Ising network of six spins with a staggered mode

With Pauli matrices X, Y, Z, and no cut-off on the quanta, whose energy is the unit,
H = h + a†a + gV(a + a†), g = 0.2,
h = 0.5(X₁ + X₂ + X₃ + X₄ + X₅ + X₆) + 0.25(Z₁Z₂ + Z₂Z₃ + Z₂Z₅ + Z₂Z₆ + Z₃Z₄ + Z₄Z₅ + Z₄Z₆),
V = X₁ − X₂ + X₃ − X₄ + X₅ + X₆.
Enclose the lowest energy E.

Bounds are rounded outwards (lower ones down, upper ones up). Gaps come from the printed numbers.

h has the lowest level −3.2575. With |A|² = A†A, dropping |a + gV|² leaves h − 0.04V² ≥ −3.446, where
V² = 6 − 2(X₁X₂ − X₁X₃ + X₁X₄ − X₁X₅ − X₁X₆ + X₂X₃ − X₂X₄ + X₂X₅ + X₂X₆ + X₃X₄ − X₃X₅ − X₃X₆ + X₄X₅ + X₄X₆ − X₅X₆).
The bound ignores the commutators
C = [h, V] = 0.5i(Y₁Z₂ − Z₁Y₂ − Y₂Z₃ + Z₂Y₃ − Y₂Z₅ + Z₂Y₅ − Y₂Z₆ + Z₂Y₆ + Y₃Z₄ − Z₃Y₄ − Y₄Z₅ + Z₄Y₅ − Y₄Z₆ + Z₄Y₆),
D = [V, C] = −2(Y₁Y₂ + Z₁Z₂ + Y₂Y₃ + Z₂Z₃ + Y₂Y₅ + Z₂Z₅ + Y₂Y₆ + Z₂Z₆ + Y₃Y₄ + Z₃Z₄ + Y₄Y₅ + Z₄Z₅ + Y₄Y₆ + Z₄Z₆),
C†C = 3.5 − 0.5(X₁X₂ − Y₁Y₃ − Z₁Z₃ − Y₁Y₅ − Z₁Z₅ − Y₁Y₆ − Z₁Z₆ + X₂X₃ + X₂X₅ + X₂X₆ + X₃X₄ + X₄X₅ + X₄X₆) + 1.5(Y₂Y₄ + Z₂Z₄) + Y₃Y₅ + Z₃Z₅ + Y₃Y₆ + Z₃Z₆ + Y₅Y₆ + Z₅Z₆ + 0.5(Y₁Z₂Y₃Z₄ − Y₁Z₂Z₃Y₄ − Z₁Y₂Y₃Z₄ + Z₁Y₂Z₃Y₄ − Y₁Z₂Y₄Z₅ + Y₁Z₂Z₄Y₅ + Z₁Y₂Y₄Z₅ − Z₁Y₂Z₄Y₅ − Y₁Z₂Y₄Z₆ + Y₁Z₂Z₄Y₆ + Z₁Y₂Y₄Z₆ − Z₁Y₂Z₄Y₆ − Y₂Y₃Z₄Z₅ − Y₂Z₃Z₄Y₅ − Z₂Y₃Y₄Z₅ − Z₂Z₃Y₄Y₅ − Y₂Y₃Z₄Z₆ − Y₂Z₃Z₄Y₆ − Z₂Y₃Y₄Z₆ − Z₂Z₃Y₄Y₆ − Y₂Z₄Y₅Z₆ − Y₂Z₄Z₅Y₆ − Z₂Y₄Y₅Z₆ − Z₂Y₄Z₅Y₆) + Y₂Z₃Y₄Z₅ + Z₂Y₃Z₄Y₅ + Y₂Z₃Y₄Z₆ + Z₂Y₃Z₄Y₆ + Y₂Y₄Z₅Z₆ + Z₂Z₄Y₅Y₆.

Eigenstates have ⟨[H, Va]⟩ = ⟨(C − V)a − gV²⟩ = 0. Adding cg times this and its adjoint turns the square into |a + g(1 − c)V − gcC|², and leaves h − g²[(1 + c²)V² − c(1 − c)D + c²C†C]. Its lowest level, a lower bound on E for any c, is at least −3.442 at c = 0.05, −3.439 at 0.1, −3.439 at 0.15, −3.441 at 0.2 and −3.445 at 0.25 (near the best of eleven values tried, 30 ms in all). For c = 0.15 the operator is
h − 0.0409V² + 0.0051D − 0.0009C†C.

The adiabatic bound works with the coordinate q = (a + a†)/2 instead. The zero-point energy of an oscillator of frequency κ gives a†a ≥ (1 − κ²)q² − (1 − κ)/2, and what is left can be minimized at each q. The lowest level of h + 0.4qV is concave in q, so it lies above its chords, and its slope is at most 2.4 in size. At q = −1.4, −1.2, …, 1.4 it is at least −2.791, −2.638, −2.607, −2.682, −2.808, −2.951, −3.103, −3.258, −3.416, −3.577, −3.741, −3.911, −4.093, −4.316, −4.639. With κ = 0.55 the worst piece is −3.249 − 0.82q + 0.6975q² − 0.225, at q ≈ 0.588, so E ≥ −3.716. A finer and wider grid gives −3.713 at κ = 0.6, and a coherent state at q = 0.4 gives E ≤ −3.416.

Ritz gives −3.399 with 1 quantum, −3.4212 with 2, −3.42521 with 4 and −3.4254044 with 8. From below, E ≥ x if every 64×64 pivot Fₙ = h + n − x − (n + 1)g²VFₙ₊₁⁻¹V is positive, where a completed square shows Fₙ ≥ n/2 for large n. With that and Ritz at 17 quanta, E is in [−3.4254046, −3.4254045] (0.1 s). Relative to the shift from h's level (≈ 0.168) the gaps are 12% (square), 8.1% (commutator) and 171% (adiabatic).

uncertified means | h | V² | D | C†C
lowest level at c = 0 | −3.22 | 5.73 | 3.09 | 2.34
at c = 0.15 | −3.23 | 5.48 | 2.72 | 2.19
Ritz state, with ⟨a†a⟩ ≈ 0.18 | −3.23 | 5.03 | 2.17 | 2.11

As g varies, with the lower bounds on the left:
g | square | commutator (c) | adiabatic (κ) | E | coherent state
0.05 | −3.269 | −3.269 (0.1) | −3.359 (0.9) | [−3.268, −3.267] | −3.267
0.1 | −3.301 | −3.300 (0.1) | −3.467 (0.8) | [−3.298, −3.297] | −3.296
0.15 | −3.358 | −3.355 (0.1) | −3.584 (0.7) | [−3.350, −3.349] | −3.345
0.2 | −3.446 | −3.439 (0.15) | −3.713 (0.6) | [−3.426, −3.425] | −3.416
0.3 | −4.420 | −4.406 (0.05) | −4.829 (0.1) | [−4.360, −4.359] | −4.345
0.4 | −6.849 | −6.843 (0.03) | −7.308 (0.05) | [−6.821, −6.820] | −6.817